Casimir bounds for Ni₉ as a 9-site fragment of the kagome lattice

All 9 sites are Ni²⁺ (s = 1). H = Σ J Sᵢ·Sⱼ over 10 bonds (model values, cm⁻¹):
J = 12 on 1–2, 3–4, 4–6, 6–8
J = 4 on 1–3, 2–3, 3–5, 4–5, 5–7, 7–9
Bound E₀, the lowest of its 19,683 energies, by splitting H into solvable pieces.

Bounds are rounded outwards (lower ones down, upper ones up). Gaps, the slack and its shares come from the printed numbers.

If H is a sum of pieces, E₀ is at least the sum of their lowest eigenvalues. S(A) sums the spins on the sites A, so S(A)² = Σ s(s+1) + 2Σ Sᵢ·Sⱼ. Two such spins of sizes a and b, coupled to c (written a ⊗ b → c), have S(A)·S(B) = [c(c+1) − a(a+1) − b(b+1)]/2. Images are under (1 2).

Minimizing each bond, E₀ ≥ −4×12×1×(1 + 1) − 6×4×1×(1 + 1) = −144. That would need S₃·S(1,2,4,5) = −4×2 = −8, below its minimum −5.

A star is a site with some of its neighbours. A linear program shares the couplings among stars:
  4 S₃·S(1,2,4,5) ≥ −4×1×(4 + 1) = −20
  4 S₄·S(3,5) ≥ −4×1×(2 + 1) = −12
  12 S₆·S(4,8) ≥ −12×1×(2 + 1) = −36
  4 S₇·S(5,9) ≥ −4×1×(2 + 1) = −12
  12 S₁·S₂ ≥ −12×1×(1 + 1) = −24
  4 S₃·S₄ ≥ −4×1×(1 + 1) = −8
Pairs in several pieces get their full J: 3×4 = 12 on 3–4. So E₀ ≥ −20 − 12 − 36 − 12 − 24 − 8 = −112. No weights do better: ⟨Sᵢ·Sⱼ⟩ = −2 on 1–2, 3–4, 6–8, 7–9; −1 on 1–3, 2–3, 3–5, 4–5, 4–6, 5–7 obeys all such inequalities at this energy. But it makes S(1,2,3)² = 6 + 2×(−2 − 2×1) = −2, below its minimum 0.

Adding triangles:
  2 S(1,2,3)² ≥ 0
  2 S(3,4,5)² ≥ 0
  12 S₆·S(4,8) ≥ −12×1×(2 + 1) = −36
  4 S₇·S(5,9) ≥ −4×1×(2 + 1) = −12
  8 S₁·S₂ ≥ −8×1×(1 + 1) = −16
  8 S₃·S₄ ≥ −8×1×(1 + 1) = −16
Pairs in several pieces get their full J: 8 + 4 = 12 on 1–2, 3–4. Subtract the squares' s(s+1) terms, 12×2 = 24. So E₀ ≥ −36 − 12 − 16 − 16 − 24 = −104.

S(A)², S(B)² and S(A)·S(B) commute, so mixed pieces are solvable too, bonded or not:
  4 S₃·S(1,2) + 6 S(1,2)² is least at 1 ⊗ 0 → 1: 4×0 + 6×0 = 0
  4 S₅·S(3,4) + 6 S(3,4)² is least at 1 ⊗ 0 → 1: 4×0 + 6×0 = 0
  12 S₆·S(4,8) ≥ −12×1×(2 + 1) = −36
  4 S₇·S(5,9) ≥ −4×1×(2 + 1) = −12
Subtract the squares' s(s+1) terms, 24×2 = 48. So E₀ ≥ −36 − 12 − 48 = −96.

Any state's mean energy bounds E₀ from above. A collinear state with 2, 3, 6, 7 down frustrates 2–3, 4–5 and gives −4×12 − 4×4 + 2×4 = −56. In a coupled state Sᵢ acts as gᵢS(A) (projection theorem), with g = 1 at first. Joining A to B adds the energy K times the product S(A)·S(B), where K = Σ J gᵢgⱼ over the bonds between them:
  Align S(3,6) to 2: g = 1/2.
  Align S(4,8) to 2: g = 1/2.
  Align S(5,9) to 2: g = 1/2.
  S₁ with S₂, 1 ⊗ 1 → 0: product (0 − 2 − 2)/2 = −2, K = 12, energy −24.
  S(3,6) with S(4,8), 2 ⊗ 2 → 0: product (0 − 6 − 6)/2 = −6, K = 3×12×(1/2)×(1/2) = 9, energy −54.
  S(5,9) with S₇, 2 ⊗ 1 → 1: product (2 − 6 − 2)/2 = −3, K = 2×4×(1/2) = 4, energy −12.
So E₀ ≤ −24 − 54 − 12 = −90, with S = 1 carried by S(5,7,9).

method | certified E₀ | relative gap to −92.038
10 bonds | ≥ −144.000 | 56%
+ 23 stars | ≥ −112.000 | 22%
+ 2 triangles | ≥ −104.000 | 13%
4 pieces as above | ≥ −96.000 | 4.3%
SDP, ⟨O†O⟩ ≥ 0 for O linear in the spins (29 moments, <0.1 s) | ≥ −114.667 | 25%
SDP, O quadratic (492 moments, 0.3 s) | ≥ −92.572 | 0.58%
collinear | ≤ −56.000 | 39%
coupled | ≤ −90.000 | 2.2%
diagonalization (blocks ≤ 750, 0.4 s) | −92.039 to −92.038 | 0

Uncertified ⟨Sᵢ·Sⱼ⟩, averaged over images, in the ground state (coupled state in brackets): −2.000 (−2.000) on 1–2, 0.000 (0.000) on 1–3, −1.717 (−1.500) on 3–4, −0.330 (0.000) on 3–5, 0.163 (0.000) on 4–5, −1.180 (−1.500) on 4–6, −1.484 (−1.500) on 5–7, −1.720 (−1.500) on 6–8, −1.508 (−1.500) on 7–9. The last split's slack, −92.038 + 96 = 3.962, divides among its pieces by how far their means in that state (from unrounded correlations) exceed their minima:
piece | mean | minimum | share with images
4 S₅·S(3,4) + 6 S(3,4)² | 2.73 | 0 | 69%
12 S₆·S(4,8) | −34.8 | −36 | 30%
4 S₇·S(5,9) | −11.968 | −12 | 1%
4 S₃·S(1,2) + 6 S(1,2)² | 0 | 0 | 0%

Diagonalization finds S = 1 for the ground state. It puts other total spins, led by 0, above −89.574, so at least 2.464 cm⁻¹ higher.